Raising a lower bound with cutting planes, one fixed square at a time: 4 electrons in 4 orbitals of cyclopropenone with its C4–H6 bond stretched to 2.40 Å

Cyclopropenone (C₃H₂O, SMILES O=C1C=C1, with its heavy atoms numbered from the left), with its C4–H6 bond stretched from 1.07 to 2.40 Å. Bond lengths in Å: C2–C3, C2–C4 1.43; C3–C4 1.35. We keep 4 electrons in 4 localized RHF/6-31G orbitals, and freeze the other 24. Filled in the mean field: 1 = σ(C4–H6), 2 = π(C2–C3–C4). Empty: 3 = π*(C3–C4), 4 = σ*(C4–H6).

Let a_p and b_p remove an up and a down electron from orbital p, and E_pq = a_p†a_q + b_p†b_q. Then H = Σ h_pq E_pq + ½ Σ (pq|rs) (E_pq E_rs − δ_qr E_ps) is defined by these rounded integrals, with h_pq = h_qp and (pq|rs) = (qp|rs) = (rs|pq). Any others are set to zero. That can drop small repulsion integrals. With that and the rounding, this H is only a model of the active space. Energies are in millihartree.
h11 = −1595, h22 = −1545, h33 = −1295, h44 = −1239, h14 = −227, h23 = 162
(11|11) = 466, (11|22) = 308, (11|33) = 371, (11|44) = 419, (22|22) = 432, (22|33) = 442, (22|44) = 272, (33|33) = 500, (33|44) = 316, (44|44) = 452
(12|12) = 19, (13|13) = 41, (14|14) = 136, (23|23) = 121, (24|24) = 7, (34|34) = 15
(11|14) = 87, (11|23) = −98, (22|14) = 74, (22|23) = 7, (33|14) = 108, (33|23) = −30, (44|14) = 2, (44|23) = −64
(12|13) = −27, (12|24) = 8, (12|34) = −14, (13|24) = −13, (13|34) = 20, (14|23) = −48, (24|34) = −8

E₀ is the lowest energy of this finite-basis H for 4 electrons with total spin 0. ⟨H⟩ is linear in the moments γ_pq = ⟨E_pq⟩ and Γ(pq|rs) = ⟨E_pq E_rs⟩ − δ_qr γ_ps, the spin-free one- and two-electron reduced density matrices (RDMs). As H is real, we can take the state to be real, with γ_pq = γ_qp and Γ(pq|rs) = Γ(rs|pq) = Γ(qp|sr). Minimizing ⟨H⟩ over all values of the moments that meet a chosen set of necessary conditions is a semidefinite program, and gives a lower bound (the variational 2-RDM method, or bootstrap).

Our operators are the excitations E_pq, the triplet excitations M_pq = √6 b_p†a_q, the singlet pairs S_pq = b_q a_p + b_p a_q, the triplet pairs T_pq = √6 a_q a_p, the hole pairs S† and T†, and c_p = √2 a_p and c†. The square roots only clear fractions. Averaging a state over all directions of its spin leaves γ and Γ unchanged, so we always do so, for trial states too. Then γ and Γ determine the averages of our operators' products, through ⟨a_p†a_q⟩ = γ_pq/2, ⟨a_p†b_r†b_s a_q⟩ = [2Γ(pq|rs) + Γ(ps|rq)]/6 and ⟨a_p†a_r†a_s a_q⟩ = [Γ(pq|rs) − Γ(ps|rq)]/6, and the same with a and b exchanged.

The N-representability conditions that we impose are:
- Sum rules, two for the number of electrons and one for the total spin: Σ γ_pp = 4, Σ_r Γ(pq|rr) = 3γ_pq and Σ_r Γ(pr|rq) = 0.
- The square O†O has ⟨O†O⟩ ≥ 0 for every real combination O of the operators in a chosen basis, so that their moment matrix ⟨A†B⟩ is positive semidefinite. It has a block for each type of operator, and the constant 1 counts as type E. Complete blocks give the P (S, T), Q (S†, T†) and G (E, M) conditions.

For a cubic operator O, the three-body terms cancel in the anticommutator {O†, O} = O†O + OO†, which we take as its square. So ⟨{O†, O}⟩ ≥ 0 is one more condition on the same moments (Erdahl). Cubic operators in the basis get blocks of their own, with entries ⟨{A†, B}⟩. The blocks Ec and Ma hold the products E_pq c_r (spin 1/2) and M_pq a_r (spin 3/2), and if complete they give the T2 condition. Sc and Ta hold S_pq c_r (spin 1/2) and T_pq a_r (spin 3/2), and give T1. Not all are independent, as S_pq c_r + S_qr c_p + S_rp c_q = 0.

This H is small enough to diagonalize, so we do that first. To make a trial state, we take the main kets of the exact lowest state, and optimize and round their amplitudes. This trial state, which we don't normalize, gives an upper bound. In its kets, pq creates the singlet pair a_p†b_q† + a_q†b_p†, and pp creates a_p†b_p†.
ψ = 500|11 22⟩ − 116|22 44⟩ − 75|11 33⟩ − 28|14 22⟩ − 22|12 34⟩ + 21|33 44⟩ − 17|22 33⟩ − 12|11 23⟩ + 7|14 33⟩ + 7|23 44⟩ + 6|14 23⟩
Its energy is U ≈ −4246.493, and its correlation energy, counted from its first ket, is 58. The orbitals hold 1.88, 1.94, 0.06 and 0.12 electrons. By the gap we mean U minus the lower bound, and by a gain or loss a rise or fall of the lower bound. We also use E₀ to judge our progress and decide when to stop.

We start with every linear and quadratic operator in the basis. The bound is then −4250.10.

Instead of enlarging the basis, we now add cutting planes: single conditions ⟨{O†, O}⟩ ≥ 0, in which O has up to 5 terms with fixed coefficients. The most violated cut on a few operators is the lowest eigenvector of their moment matrix at the minimizer. We also try 1 − θ times that matrix plus θ times the trial state's, which favours an O that nearly annihilates ψ. The eigenvectors are scaled and rounded to integers.

If the square averages to −v at the minimizer and to s in ψ, then moving the minimizer a fraction v/(v + s) of the way to ψ satisfies the cut. So its gain has the ceiling gap × v/(v + s). At each step we search the cubic operators for small sets that give a violated cut, and shortlist up to ten by cheap estimates that use ψ. We make their cuts for θ = 0, 0.5, 0.8 and 0.95, and discard any that the minimizer satisfies. We try the rest by solving again, and keep the best. Those that we show or work through are picked afterwards: the winner, and a random sample that favours cuts from the same set. Choices are made before rounding, and ties or very near ties are broken arbitrarily. Gains, losses and computed bounds follow from the rounded gaps, so a very small gain or loss shows as zero. Moments, matrix entries, weights and other diagnostics are each rounded from unrounded values, so they can disagree in the last digits, or show as zero when small. Numbers are computed in floating point unless they are called proved. Proved bounds are rounded outwards, and the windows between them come from the printed numbers, as do percentages. By the minimizer we mean the optimal moments, taken near their analytic centre if they aren't unique.

The dual solution is a certificate: it writes ⟨H⟩ as the bound plus nonnegative terms, such as weighted squares. A term's slack is its value in ψ, so the slacks add up to the gap and show where the bound, or ψ, falls short. In a tight certificate, an operator's square can therefore have a large weight only if the operator nearly annihilates ψ. A certificate's split into squares isn't unique, so squares that we quote in different places can come from different splits.

Step 1. The gap is 3.61. We try 20 cuts, and show 5.
Slack in each block or other part of the certificate, leaving out any that rounds to zero: E 1.82, M 0.79, S 0.68, S† 0.12, T 0.10, T† 0.10.
Terms with most slack, taking at most one from each block: the square of E21 − 0.72 E34 + 0.32 E43 + 0.25 E24 + … with weight 41 has 0.8; the square of M33 − 0.68 M11 + 0.36 M44 − 0.23 M23 + … with weight 32 has 0.8.
The minimizer has Γ(14|41) = 0.010 (0.005 in ψ; coefficient 136 in ⟨H⟩, counting every term with this moment). For A = M11a4 and B = M21a3,
⟨{A†, A}⟩ = 3γ11 − 3Γ(11|11) − Γ(11|44) − 2Γ(14|41) = 0.0013
⟨{A†, B}⟩ = −2Γ(12|34) − Γ(14|32) = −0.087, ⟨{B†, B}⟩ = 3γ22 − 2Γ(11|22) + Γ(11|33) − Γ(12|21) − Γ(13|31) − 2Γ(22|33) − Γ(23|32) = 0.43
In ψ, these entries are 0.0212; −0.0919, 0.435.
θ | O | ⟨{O†, O}⟩ | in ψ | ceiling | gain
0 | 5A + B | −0.41 | 0.046 | 3.2 | 0.62
0.8 | 16 E31c4 − 10 E34c1 + 7 E21c1 + E13c4 | −12 | 1.2 | 3.3 | 1.53
0.8 | 2 M11a4 − 2 M31a3 + 2 M41a4 + M32a4 | −0.40 | 0.032 | 3.3 | 1.06
0.5 | 5 M32a3 + M41a3 | −0.43 | 0.032 | 3.4 | 0.72
0.5 | 20 S11c4 + S33c4 | −7.1 | 0.78 | 3.3 | 0.41
We keep the square of 16 E31c4 − 10 E34c1 + 7 E21c1 + E13c4. Since E34c1 takes an electron from the nearly empty σ*(C4–H6), and its adjoint takes an electron from the nearly empty π*(C3–C4), both nearly annihilate ψ, and its square averages to only 0.047 there.

Step 2. The gap is 2.081. We try 27 cuts, and show 9.
The minimizer has Γ(33|44) = 0.035 (0.017 in ψ) and Γ(34|34) = 0.025 (0.014 in ψ; coefficient 15 in ⟨H⟩). For A = M42a3, B = M32a4 and C = M23a4,
⟨{A†, A}⟩ = 3γ44 + Γ(22|33) − 2Γ(22|44) − Γ(23|32) − Γ(24|42) − 2Γ(33|44) − Γ(34|43) = −0.0118
⟨{A†, B}⟩ = −3Γ(34|34) = −0.075, ⟨{B†, B}⟩ = 3γ33 − 2Γ(22|33) + Γ(22|44) − Γ(23|32) − Γ(24|42) − 2Γ(33|44) − Γ(34|43) = 0.416
⟨{A†, C}⟩ = 3Γ(24|24) = 0.035, ⟨{B†, C}⟩ = −3Γ(23|23) = 0.89, ⟨{C†, C}⟩ = 3γ22 − 2Γ(22|33) − 2Γ(22|44) − Γ(23|32) − Γ(24|42) + Γ(33|44) − Γ(34|43) = 5.49
In ψ, these entries are 0.00632; −0.0431, 0.435; −0.008, 0.882, 5.49.
θ | O | ⟨{O†, O}⟩ | in ψ | ceiling | gain
0 | 14A + 4B − C | −6.7 | 2.0 | 1.60 | 0.175
0.5 | 22A + 5B − C | −17 | 1.5 | 1.91 | 0.235
0.8 | 27A + 5B − C | −24 | 0.9 | 2.01 | 0.235
0.95 | 37A + 6B − C | −42 | 0.7 | 2.05 | 0.230
0.5 | 6 E43c2 + 5 E13c2 − 3 E12c2 − E34c2 | −1.2 | 0.32 | 1.64 | 0.181
0.5 | 11 M21a4 + 4 M12a4 + M41a2 | −4.2 | 0.26 | 1.96 | 0.210
0.5 | 3 M42a3 + M31a3 | −0.18 | 0.033 | 1.76 | 0.173
0.95 | 16 S22c3 − 4 S11c3 − S44c3 | −10 | 0.1 | 2.06 | 0.192
0.95 | 9 S44c1 − S33c1 | −2.5 | 0.23 | 1.91 | 0.156
We keep the square of 27 M42a3 + 5 M32a4 − M23a4. Since M42a3 takes an electron from the nearly empty π*(C3–C4), and its adjoint puts an electron into the nearly full π(C2–C3–C4), both nearly annihilate ψ, and its square averages to only 0.0063 there.

Step 3. The gap is 1.846. We try 27 cuts, and show 7.
The minimizer has Γ(11|23) = −0.065 (−0.080 in ψ; coefficient −196 in ⟨H⟩) and Γ(33|33) = 0.0500 (0.0470 in ψ). For A = M11a3, B = M32a3 and C = M12a4,
⟨{A†, A}⟩ = 3γ11 − 3Γ(11|11) − Γ(11|33) − 2Γ(13|31) = 0.056
⟨{A†, B}⟩ = −Γ(11|23) − 2Γ(12|31) = −0.031, ⟨{B†, B}⟩ = 3γ33 − Γ(22|33) − 2Γ(23|32) − 3Γ(33|33) = 0.028
⟨{A†, C}⟩ = Γ(12|34) − Γ(14|32) = 0.131, ⟨{B†, C}⟩ = −2Γ(13|34) − Γ(14|33) = 0.021, ⟨{C†, C}⟩ = 3γ11 − 2Γ(11|22) − 2Γ(11|44) − Γ(12|21) − Γ(14|41) + Γ(22|44) − Γ(24|42) = 0.40
In ψ, these entries are 0.0525; −0.01683, 0.02116; 0.1085, 0.0091, 0.421.
θ | O | ⟨{O†, O}⟩ | in ψ | ceiling | gain
0 | 3A + 3B − C | −0.31 | 0.075 | 1.49 | 0.099
0.95 | 7A + 7B − 2C | −1.6 | 0.35 | 1.51 | 0.083
0.95 | 10 M22a3 + 2 M12a4 + M11a3 | −0.70 | 0.075 | 1.67 | 0.032
0 | 4 M11a4 − 4 M31a3 + 3 M41a4 + 2 M32a4 | −1.0 | 0.13 | 1.63 | 0.336
0 | 2 S12c4 + 2 S34c1 − S11c3 − S14c2 | −0.21 | 0.047 | 1.51 | 0.290
0.8 | 3 S13c2 + 3 S34c2 − 2 S23c4 − S12c3 − S33c1 | −0.56 | 0.042 | 1.72 | 0.222
0 | 4 S34c2 + 3 S13c2 − S33c1 | −0.46 | 0.045 | 1.68 | 0.220
We keep the square of 4 M11a4 − 4 M31a3 + 3 M41a4 + 2 M32a4.

Step 4. The gap is 1.510. We try 14 cuts, and show 5.
Slack by part: E 0.93, M 0.06, S 0.05, S† 0.08, T 0.05, T† 0.05, cuts 0.29.
Terms with most slack: the square of E14 + 0.86 E23 − 0.63 E44 + 1.22 + … with weight 60 has 0.40; the square of M11a4 − M31a3 + 0.75 M41a4 + 0.5 M32a4 with weight 21 has 0.18; the square of M42a3 + 0.19 M32a4 − 0.04 M23a4 with weight 62 has 0.08.
The minimizer has γ44 = 0.122 (0.118 in ψ). For A = S11c4 and B = S23c1,
⟨{A†, A}⟩ = 8 − 8γ11 − 4γ44 + 4Γ(11|11) + 4Γ(11|44) = −0.003
⟨{A†, B}⟩ = −2Γ(12|43) − 2Γ(13|42) = −0.019, ⟨{B†, B}⟩ = 4 − 2γ11 − 2γ22 − 2γ33 + Γ(11|22) + Γ(11|33) + 2Γ(22|33) + 2Γ(23|32) = 0.027
In ψ, these entries are 0.008; −0.008, 0.022.
θ | O | ⟨{O†, O}⟩ | in ψ | ceiling | gain
0 | 2A + B | −0.061 | 0.022 | 1.11 | 0.074
0.5 | 3 M12a3 + M22a4 | −0.093 | 0.033 | 1.11 | 0.086
0.95 | 3 S11c4 − S12c3 | −0.11 | 0.039 | 1.11 | 0.087
0.95 | 28 S11c4 + S33c4 | −9.5 | 0.05 | 1.50 | 0.097
0.8 | 5 S33c2 − 2 S14c2 + S14c3 | −0.34 | 0.055 | 1.30 | 0.063
We keep the square of 28 S11c4 + S33c4. To see why S11c4 and S33c4 go together, note that (S11c4)†|22 33⟩ = (S33c4)†|11 22⟩. These kets have amplitudes −17 and 500 in ψ, so they cancel in the adjoint of S11c4 + 0.034 S33c4. Its square averages to 0.000043 in ψ, against 0.0084 for S11c4 alone.

Step 5. The gap is 1.413. We try 18 cuts, and show 7.
The minimizer has Γ(22|44) = 0.225 (0.218 in ψ) and Γ(12|43) = 0.012 (0.006 in ψ; coefficient −28 in ⟨H⟩). For A = M42a3, B = M31a3 and C = M23a4,
⟨{A†, A}⟩ = 3γ44 + Γ(22|33) − 2Γ(22|44) − Γ(23|32) − Γ(24|42) − 2Γ(33|44) − Γ(34|43) = 0.003
⟨{A†, B}⟩ = −2Γ(12|43) − Γ(13|42) = −0.0224, ⟨{B†, B}⟩ = 3γ33 − Γ(11|33) − 2Γ(13|31) − 3Γ(33|33) = 0.049
⟨{A†, C}⟩ = 3Γ(24|24) = −0.08, ⟨{B†, C}⟩ = Γ(13|24) + 2Γ(14|23) = 0.36, ⟨{C†, C}⟩ = 3γ22 − 2Γ(22|33) − 2Γ(22|44) − Γ(23|32) − Γ(24|42) + Γ(33|44) − Γ(34|43) = 5.48
In ψ, these entries are 0.0063; −0.0104, 0.0385; −0.008, 0.313, 5.49.
θ | O | ⟨{O†, O}⟩ | in ψ | ceiling | gain
0 | 33A + 18B − C | −10 | 1.7 | 1.21 | 0.029
0.5 | 32A + 17B − C | −8.8 | 1.6 | 1.20 | 0.027
0.95 | 33A + 17B − C | −9.2 | 1.7 | 1.19 | 0.028
0.95 | 5 M21a4 + 5 M31a4 + 2 M11a3 | −0.39 | 0.11 | 1.10 | 0.122
0.95 | 3 M42a3 + M31a3 | −0.057 | 0.033 | 0.89 | 0.043
0.5 | 2 S22c3 − 2 S33c2 + S14c2 | −0.089 | 0.019 | 1.16 | 0.110
0.95 | 2 S44c1 + S23c4 | −0.038 | 0.022 | 0.89 | 0.033
We keep the square of 5 M21a4 + 5 M31a4 + 2 M11a3.

Step 6. The gap is 1.291. We try 20 cuts, and show 5.
The minimizer has γ44 = 0.121 (0.118 in ψ) and Γ(14|32) = −0.054 (−0.042 in ψ; coefficient −96 in ⟨H⟩). For A = S14c2, B = S44c2 and C = S11c3,
⟨{A†, A}⟩ = 4 − 2γ11 − 2γ22 − 2γ44 + Γ(11|22) + 2Γ(11|44) + 2Γ(14|41) + Γ(22|44) = 0.0434
⟨{A†, B}⟩ = −4γ14 + 2Γ(14|22) + 4Γ(14|44) = 0.136, ⟨{B†, B}⟩ = 8 − 4γ22 − 8γ44 + 4Γ(22|44) + 4Γ(44|44) = 0.583
⟨{A†, C}⟩ = 2Γ(14|32) = −0.108, ⟨{B†, C}⟩ = 0, ⟨{C†, C}⟩ = 8 − 8γ11 − 4γ33 + 4Γ(11|11) + 4Γ(11|33) = 0.585
In ψ, these entries are 0.04113; 0.11939, 0.5618; −0.08342, 0, 0.562.
θ | O | ⟨{O†, O}⟩ | in ψ | ceiling | gain
0 | 12A − 3B + 2C | −1.1 | 0.63 | 0.82 | 0.101
0.5 | 13A − 3B + 2C | −1.3 | 0.60 | 0.88 | 0.112
0.8 | 5 M11a2 + M12a4 | −0.10 | 0.066 | 0.78 | 0.078
0 | 6 M11a3 + 6 M43a4 − 4 M31a4 − 3 M41a3 − 2 M12a4 | −1.3 | 0.61 | 0.88 | 0.128
0.8 | 12 M43a4 − 6 M11a3 + M12a4 − M41a3 | −0.16 | 0.088 | 0.83 | 0.006
We keep the square of 6 M11a3 + 6 M43a4 − 4 M31a4 − 3 M41a3 − 2 M12a4.

Step 7. The gap is 1.163. We try 21 cuts, and show 6.
The minimizer has Γ(13|31) = −0.054 (−0.050 in ψ; coefficient 41 in ⟨H⟩). For A = M11a2, B = M32a3 and C = M41a2,
⟨{A†, A}⟩ = 3γ11 − 3Γ(11|11) − Γ(11|22) − 2Γ(12|21) = 0.0184
⟨{A†, B}⟩ = Γ(11|33) + 2Γ(13|31) = −0.0107, ⟨{B†, B}⟩ = 3γ33 − Γ(22|33) − 2Γ(23|32) − 3Γ(33|33) = 0.018
⟨{A†, C}⟩ = 3γ14 − 3Γ(11|14) − Γ(12|24) − 2Γ(14|22) = 0.322, ⟨{B†, C}⟩ = 2Γ(13|34) + Γ(14|33) = −0.01, ⟨{C†, C}⟩ = 3γ44 + Γ(11|22) − 2Γ(11|44) − Γ(12|21) − Γ(14|41) − 2Γ(22|44) − Γ(24|42) = 5.46
In ψ, these entries are 0.0198; −0.0058, 0.0212; 0.3117, −0.009, 5.48.
θ | O | ⟨{O†, O}⟩ | in ψ | ceiling | gain
0 | 16A + 7B − C | −1.5 | 0.44 | 0.90 | 0.097
0.5 | 16A + 6B − C | −1.4 | 0.33 | 0.94 | 0.105
0.8 | 17A + 5B − C | −1.4 | 0.24 | 0.99 | 0.110
0 | 21 M11a2 + 13 M32a3 + 6 M11a3 − M41a2 | −4.2 | 0.55 | 1.03 | 0.113
0.5 | 15 M11a2 + 7 M42a4 + 6 M11a3 − 4 M41a3 − M41a2 | −2.3 | 0.01 | 1.16 | 0.209
0.8 | 17 S13c4 − 8 S14c3 + S44c3 | −1.7 | 0.31 | 0.98 | 0.107
We keep the square of 15 M11a2 + 7 M42a4 + 6 M11a3 − 4 M41a3 − M41a2. Note that M11a2|14 22⟩ = −M41a2|11 22⟩. These kets have amplitudes −28 and 500 in ψ, so they cancel in M11a2 − 0.056 M41a2. Its square averages to 0.0020 in ψ, against 0.020 for M11a2 alone.

Step 8. The gap is 0.954. We try 15 cuts, and show 6.
The minimizer has γ14 = −0.091 (−0.082 in ψ; coefficient −454 in ⟨H⟩) and γ44 = 0.121 (0.118 in ψ). For A = S14c2, B = S34c1 and C = S44c2,
⟨{A†, A}⟩ = 4 − 2γ11 − 2γ22 − 2γ44 + Γ(11|22) + 2Γ(11|44) + 2Γ(14|41) + Γ(22|44) = 0.0483
⟨{A†, B}⟩ = γ23 + Γ(12|31) − Γ(23|44) − Γ(24|43) = 0.0150, ⟨{B†, B}⟩ = 4 − 2γ11 − 2γ33 − 2γ44 + Γ(11|33) + Γ(11|44) + 2Γ(33|44) + 2Γ(34|43) = 0.0442
⟨{A†, C}⟩ = −4γ14 + 2Γ(14|22) + 4Γ(14|44) = 0.1408, ⟨{B†, C}⟩ = 2Γ(12|34) = 0.1408, ⟨{C†, C}⟩ = 8 − 4γ22 − 8γ44 + 4Γ(22|44) + 4Γ(44|44) = 0.5766
In ψ, these entries are 0.04113; 0.016832, 0.042504; 0.11939, 0.13357, 0.5618.
θ | O | ⟨{O†, O}⟩ | in ψ | ceiling | gain
0 | 2A + 2B − C | −0.060 | 0.019 | 0.72 | 0.048
0.5 | 5B + 4A − 2C | −0.28 | 0.060 | 0.79 | 0.078
0.8 | 9 M32a3 − 9 M43a4 + 4 M41a3 − M42a4 | −1.4 | 0.03 | 0.93 | 0.168
0.5 | 5 M32a3 − 4 M43a4 + 2 M41a3 | −0.33 | 0.008 | 0.93 | 0.136
0.95 | 7 M43a4 − 2 M41a3 + 2 M42a4 | −0.26 | 0.089 | 0.71 | 0.076
0.5 | 2 S14c2 + 2 S34c1 − S24c1 − S44c2 | −0.093 | 0.012 | 0.84 | 0.140
We keep the square of 9 M32a3 − 9 M43a4 + 4 M41a3 − M42a4.

Step 9. The gap is 0.786. We try 16 cuts, and show 6.
Terms with most slack: the square of E23 − 0.36 E14 + 0.17 E32 + 0.26 + … with weight 200 has 0.17; the square of M11a4 − M31a3 + 0.75 M41a4 + 0.5 M32a4 with weight 15 has 0.13; the square of M21a4 + M31a4 + 0.4 M11a3 with weight 14 has 0.06.
The minimizer has Γ(11|23) = −0.053 (−0.080 in ψ; coefficient −196 in ⟨H⟩). For A = S13c4 and B = S14c2,
⟨{A†, A}⟩ = 4 − 2γ11 − 2γ33 − 2γ44 + 2Γ(11|33) + Γ(11|44) + 2Γ(13|31) + Γ(33|44) = 0.00354
⟨{A†, B}⟩ = γ23 − Γ(11|23) − Γ(12|31) + Γ(24|43) = −0.0154, ⟨{B†, B}⟩ = 4 − 2γ11 − 2γ22 − 2γ44 + Γ(11|22) + 2Γ(11|44) + 2Γ(14|41) + Γ(22|44) = 0.031
In ψ, these entries are 0.0098; −0.0168, 0.041.
θ | O | ⟨{O†, O}⟩ | in ψ | ceiling | gain
0 | 2A + B | −0.016 | 0.013 | 0.43 | 0.025
0 | 40 E31c4 − 19 E34c1 + 15 E21c1 + 2 E13c4 + E14c3 | −2.3 | 4.0 | 0.287 | 0.018
0.8 | 3 M11a2 + 3 M32a3 + 2 M11a3 | −0.10 | 0.071 | 0.46 | 0.052
0.95 | 30 M11a4 − 26 M21a2 + 7 M21a3 − M22a4 + M31a2 | −8.9 | 0.23 | 0.77 | 0.030
0 | 8 S13c4 − 6 S12c4 + S11c3 | −0.38 | 0.31 | 0.43 | 0.027
0.95 | 5 S13c4 − 2 S12c4 | −0.075 | 0.078 | 0.39 | 0.036
We keep the square of 3 M11a2 + 3 M32a3 + 2 M11a3.

Step 10. The gap is 0.734. We try 23 cuts, and show 8.
The minimizer has Γ(12|24) = 0.0808 (0.0835 in ψ; coefficient 16 in ⟨H⟩) and Γ(14|41) = 0.0063 (0.0050 in ψ; coefficient 136 in ⟨H⟩). For A = M11a4, B = M21a2, C = M21a3 and D = M31a2,
⟨{A†, A}⟩ = 3γ11 − 3Γ(11|11) − Γ(11|44) − 2Γ(14|41) = 0.01758
⟨{A†, B}⟩ = −2Γ(12|24) − Γ(14|22) = −0.005176, ⟨{B†, B}⟩ = 3γ22 − Γ(11|22) − 2Γ(12|21) − 3Γ(22|22) = 0.00797
⟨{A†, C}⟩ = −2Γ(12|34) − Γ(14|32) = −0.0906, ⟨{B†, C}⟩ = Γ(11|23) − Γ(12|31) − 3Γ(22|23) = 0.04364, ⟨{C†, C}⟩ = 3γ22 − 2Γ(11|22) + Γ(11|33) − Γ(12|21) − Γ(13|31) − 2Γ(22|33) − Γ(23|32) = 0.4434
⟨{A†, D}⟩ = −2Γ(13|24) − Γ(14|23) = −0.2452, ⟨{B†, D}⟩ = 3γ23 − 2Γ(11|23) − Γ(12|31) − 3Γ(22|23) = 0.1302, ⟨{C†, D}⟩ = −3Γ(23|23) = 0.885, ⟨{D†, D}⟩ = 3γ33 + Γ(11|22) − 2Γ(11|33) − Γ(12|21) − Γ(13|31) − 2Γ(22|33) − Γ(23|32) = 5.49
In ψ, these entries are 0.02116; −0.009138, 0.005793; −0.091857, 0.042015, 0.43532; −0.25056, 0.13897, 0.8816, 5.493.
θ | O | ⟨{O†, O}⟩ | in ψ | ceiling | gain
0 | 30A − 17B + 6C + D | −5.2 | 0.38 | 0.68 | 0.024
0.5 | 33A − 20B + 7C + D | −6.7 | 0.29 | 0.70 | 0.024
0.8 | 33A − 21B + 7C + D | −6.9 | 0.27 | 0.71 | 0.024
0.95 | 35A − 26B + 8C + D | −8.5 | 0.24 | 0.71 | 0.021
0 | 20 S22c3 − 5 S11c3 − S44c3 | −1.6 | 0.29 | 0.62 | 0.020
0.95 | 14 S13c2 − 3 S12c3 + 2 S22c4 | −0.22 | 0.12 | 0.47 | 0.004
0.8 | 31 S12c3 − 18 S23c4 − 7 S22c4 + S33c4 | −7.7 | 0.79 | 0.67 | 0.020
0.5 | 9 S44c1 − S33c1 | −0.25 | 0.23 | 0.38 | 0.012
We keep the square of 33 M11a4 − 20 M21a2 + 7 M21a3 + M31a2.

Step 11. The gap is 0.710. We try 18 cuts, and show 7.
The minimizer has γ44 = 0.1205 (0.1175 in ψ). For A = S13c2, B = S44c1 and C = S23c4,
⟨{A†, A}⟩ = 4 − 2γ11 − 2γ22 − 2γ33 + Γ(11|22) + 2Γ(11|33) + 2Γ(13|31) + Γ(22|33) = 0.0016
⟨{A†, B}⟩ = −2Γ(24|34) = −0.0023, ⟨{B†, B}⟩ = 8 − 4γ11 − 8γ44 + 4Γ(11|44) + 4Γ(44|44) = 0.004
⟨{A†, C}⟩ = γ14 + Γ(12|24) − Γ(13|34) − Γ(14|33) = 0.00974, ⟨{B†, C}⟩ = −2Γ(12|43) − 2Γ(13|42) = −0.0131, ⟨{C†, C}⟩ = 4 − 2γ22 − 2γ33 − 2γ44 + 2Γ(22|33) + Γ(22|44) + 2Γ(23|32) + Γ(33|44) = 0.024
In ψ, these entries are 0.0051; −0.0017, 0.0084; 0.0091, −0.0084, 0.0225.
θ | O | ⟨{O†, O}⟩ | in ψ | ceiling | gain
0 | 3A − 3B − 2C | −0.086 | 0.032 | 0.52 | 0.037
0.5 | 3A − 2C − 2B | −0.068 | 0.014 | 0.59 | 0.043
0.8 | 5A − 3C − 2B | −0.13 | 0.024 | 0.60 | 0.039
0.95 | 9 M33a4 − 4 M11a4 + 3 M31a3 | −0.41 | 0.026 | 0.67 | 0.018
0.95 | 9 M42a3 + M32a4 | −0.23 | 0.17 | 0.41 | 0.015
0.5 | 5 S13c2 − 3 S23c1 − 2 S11c4 + 2 S34c2 | −0.20 | 0.024 | 0.63 | 0.024
0.95 | 9 S44c1 − S33c1 | −0.31 | 0.23 | 0.41 | 0.015
We keep the square of 3 S13c2 − 2 S23c4 − 2 S44c1.

Steps 12 to 17, showing only what we keep:
step | gap | θ | O | ⟨{O†, O}⟩ | in ψ | ceiling | gain
12 | 0.667 | 0.95 | 36 M21a4 + 9 M12a4 + 2 M41a2 − M11a3 + M41a3 | −4.6 | 0.04 | 0.66 | 0.059
13 | 0.608 | 0 | 24 M22a4 − 23 M33a4 − 18 M31a3 − 8 M21a3 − M31a2 | −4.0 | 2.2 | 0.39 | 0.027
14 | 0.581 | 0.5 | 3 M11a2 + 3 M11a3 + 3 M21a4 + 3 M31a4 + 2 M32a3 | −0.20 | 0.005 | 0.57 | 0.007
15 | 0.574 | 0.8 | 21 S11c4 + 17 S13c2 − 16 S23c4 − 2 S33c1 + S33c4 | −4.7 | 0.13 | 0.56 | 0.016
16 | 0.558 | 0.8 | 17 S14c3 + 10 S22c3 + 3 S44c2 − S44c3 | −1.4 | 0.29 | 0.46 | 0.015
17 | 0.543 | 0 | 17 S24c3 + 9 S23c1 + S22c4 | −0.63 | 0.16 | 0.43 | 0.007

With 17 cuts, the bound is −4247.029 and the gap is 0.536. We stop here to keep the program small. These are the cuts' weights in the final certificate, and what each is now worth:
step | gain when added | weight now | loss if removed now
1 | 1.53 | 0 | 0.000
2 | 0.235 | 0 | 0.000
3 | 0.336 | 0.50 | 0.212
4 | 0.097 | 0.038 | 0.236
5 | 0.122 | 0 | 0.000
6 | 0.128 | 0 | 0.000
7 | 0.209 | 0.12 | 0.165
8 | 0.168 | 0.25 | 0.211
9 | 0.052 | 0 | 0.000
10 | 0.024 | 0.018 | 0.116
11 | 0.043 | 0.010 | 0.000
12 | 0.059 | 0.024 | 0.105
13 | 0.027 | 0.014 | 0.032
14 | 0.007 | 0.61 | 0.045
15 | 0.016 | 0.013 | 0.036
16 | 0.015 | 0.020 | 0.015
17 | 0.007 | 0.015 | 0.007
Putting the cuts' terms into the basis instead (38 more operators), so that the solver can choose the coefficients, leaves a gap of 0.352.

For comparison, we can always take the most violated cut that we find, with θ = 0. To offset the factors √6, we divide the violations in blocks Ma and Ta by 1.5 before comparing them. That gives these cuts and gaps: 10 S44c1 − 6 S34c2 + 5 S23c4 − S22c1 → 3.15; 3 S13c2 + 3 S34c2 − 2 S12c3 − 2 S23c4 − S33c1 → 2.189; 5 S33c2 − 4 S14c2 − S11c3 → 1.916; 12 S12c4 − 11 S13c4 − 10 S14c2 − 4 S11c3 − S11c2 → 1.882; 15 S34c1 − 14 S14c3 + 13 S14c2 − 9 S44c2 + S44c3 → 1.698; 15 S11c4 + 15 S44c1 − 2 S33c1 + S33c4 → 1.426; 18 E31c4 − 12 E34c1 + 9 E21c1 + E13c4 → 1.203; 6 S13c4 − 4 S12c4 − 4 S14c3 − S44c2 → 1.065; 17 S22c3 + 10 S14c3 + 8 S14c2 − S44c3 → 1.038; 5 S22c3 − 4 S12c4 − 3 S14c3 − S44c2 → 0.988. After as many cuts, the search above had 0.710.

Completing every cubic block would leave a gap of 0.062.

The sum-of-squares certificate for the conditions that we chose, rounded to rational numbers and verified in exact arithmetic, proves E₀ ≥ −4247.030.

With the trial state, we have proved −4247.030 ≤ E₀ ≤ −4246.493, a window of 0.537, or 0.93% of ψ's correlation energy. Our earlier diagonalization gave E₀ ≈ −4246.514, so the lower bound is off by 0.516 and the upper by 0.021.